Completing the square for HeH₅⁶⁺ as a centred square pyramid

Nucleus 1 (charge 2) is at (0,0,0); nuclei 2–5 (charge 1) are at height z = 0, 1.5 from the z axis, at azimuths 0°, 90°, 180° and 270°; nucleus 6 (charge 1) is at (0,0,1.5). They are held fixed. An electron in ℝ³, at distances r₁, …, r₆ from them, has H = −½Δ − 2/r₁ − 1/r₂ − … − 1/r₆ in atomic units. We bound its ground energy E from below by an inequality that holds point by point.

Bounds are rounded outwards (lower ones down, upper ones up). Gaps, and the percentages of them closed, come from the printed numbers.

For any real vector field F, ‖∇ψ + Fψ‖² ≥ 0 shows that E is at least the infimum of W = V + ½div F − ½|F|², V being H's potential. With unit vectors uᵢ pointing away from the nuclei, div uᵢ = 2/rᵢ. So F = 2u₁ + u₂ + u₃ + u₄ + u₅ + u₆ cancels V exactly, but reaches |F| = 7 far away and proves only E ≥ −24.5.

The point group C₄v makes the sites within {2–5} equivalent. The distances are
site | to 1 | to 2 | to 3 | to 4 | to 5 | to 6
1 | 0 | 1.5 | 1.5 | 1.5 | 1.5 | 1.5
2 | 1.5 | 0 | 2.12 | 3 | 2.12 | 2.12
6 | 1.5 | 2.12 | 2.12 | 2.12 | 2.12 | 0

Keep those cusps but let F = Σ fᵢuᵢ weaken with tᵢ = rᵢ/(rᵢ + 1.5). Then V + ½div F = Σ [(fᵢ − Zᵢ)/rᵢ + ½uᵢ·∇fᵢ], Zᵢ being the charges. Tuning the coefficients, and then searching among round ones nearby, gives
f₁ = 2 − 1.3t₁ + 2.4t₁² + 3t₁(t₂+t₃+t₄+t₅) + 2.9t₁t₆,
f₂ = 1 − 3.6t₂ − 4.3t₂² + 1.8t₂t₁ + 0.5t₂(t₃+t₅) + 0.6t₂t₄ + 0.4t₂t₆,
f₆ = 1 + 0.8t₆ − 1.3t₆² + t₆t₁ − t₆(t₂+t₃+t₄+t₅),
and the others by symmetry. Far away every t is 1, so Σ fᵢ = 18 + 4×(−3.1) + (−2.5) = 3.1 and W = −4.805. At some nearer points, in floating point, with W from the two rounded columns before it:
point | all tᵢ | all fᵢ | V + ½div F | ½F² | W
centroid | 0.14 0.50 0.50 0.50 0.50 0.45 | 2.91 −1.28 −1.28 −1.28 −1.28 0.24 | −3.762 | 1.676 | −5.438
midway 1–2 | 0.33 0.33 0.53 0.60 0.53 0.53 | 4.33 −0.11 −1.26 −1.78 −1.26 0.19 | −3.714 | 1.324 | −5.038
midway 1–6 | 0.33 0.53 0.53 0.53 0.53 0.33 | 4.27 −1.27 −1.27 −1.27 −1.27 0.53 | −3.950 | 1.086 | −5.036
midway 2–3 | 0.41 0.41 0.41 0.61 0.61 0.55 | 5.09 −0.46 −0.46 −1.76 −1.76 0.14 | −3.390 | 2.048 | −5.438
midway 2–6 | 0.41 0.41 0.55 0.61 0.55 0.41 | 5.01 −0.47 −1.32 −1.77 −1.32 0.40 | −3.516 | 1.823 | −5.339
At a nucleus W stays finite, but can depend on the direction of approach: −5.41 ± 0.02 at 1, −4.39 ± 0.84 at 2 and −5.00 ± 0.49 at 6. The lowest value that a search finds is −5.502, at the distances 0.72, 1.2, 1.2, 2.0, 2.0, 1.3 from the nuclei. Points prove nothing between them, so interval arithmetic covers space, up to symmetry, with about 200000 boxes, and proves W ≥ −5.51 in all of them and beyond. Hence E ≥ −5.51.

W is concave in the coefficients, so tuning them is a convex problem. The proved floors below come from unrounded coefficients, tuned with a penalty on their size and a margin far away to spare boxes; the last column is the optimum without those, on sample points and uncertified. If ten million boxes give no proof, the penalty is raised, and the table counts only the last try. Gaps are measured from the top of −5.3419 ≤ E ≤ −5.3321, which 16 Sturmian shells give in 1.7 s.
terms in fᵢ | coefficients | E ≥ | gap/(−E) | boxes | time | optimum
tᵢ | 3 | −6.97 | 31% | 2000 | 0.4 s | −6.91
up to tᵢ² | 6 | −6.46 | 21% | 30000 | 0.3 s | −6.41
up to tᵢ⁴ | 12 | −5.67 | 6.3% | 100000 | 0.5 s | −5.63
up to tᵢ², tᵢtⱼ | 14 | −5.434 | 1.9% | 3000000 | 11 s | −5.431
up to tᵢ³, tᵢtⱼ | 17 | −5.434 | 1.9% | 7000000 | 28 s | −5.429
up to tᵢ⁴, tᵢtⱼ, tᵢ²tⱼ, tᵢtⱼ² | 36 | −5.365 | 0.62% | 3000000 | 14 s | −5.343
Row 5's own tuning proved only −5.436, so it shows the floor of an earlier field in its family.

From the optimum −6.41, two more powers of tᵢ close 72% of the gap, and the products tᵢtⱼ instead close 91%. Leaving out one product and its symmetric partners lowers the optimum −5.431 to −5.511 for t₁t₂ (1.5 apart), −5.476 for t₁t₆ (1.5 apart) and −5.460 for t₂t₃ (2.12 apart), but widens the fourth row's optimal gap by under a fifth for t₂t₄ (3 apart) or t₂t₆ (2.12 apart).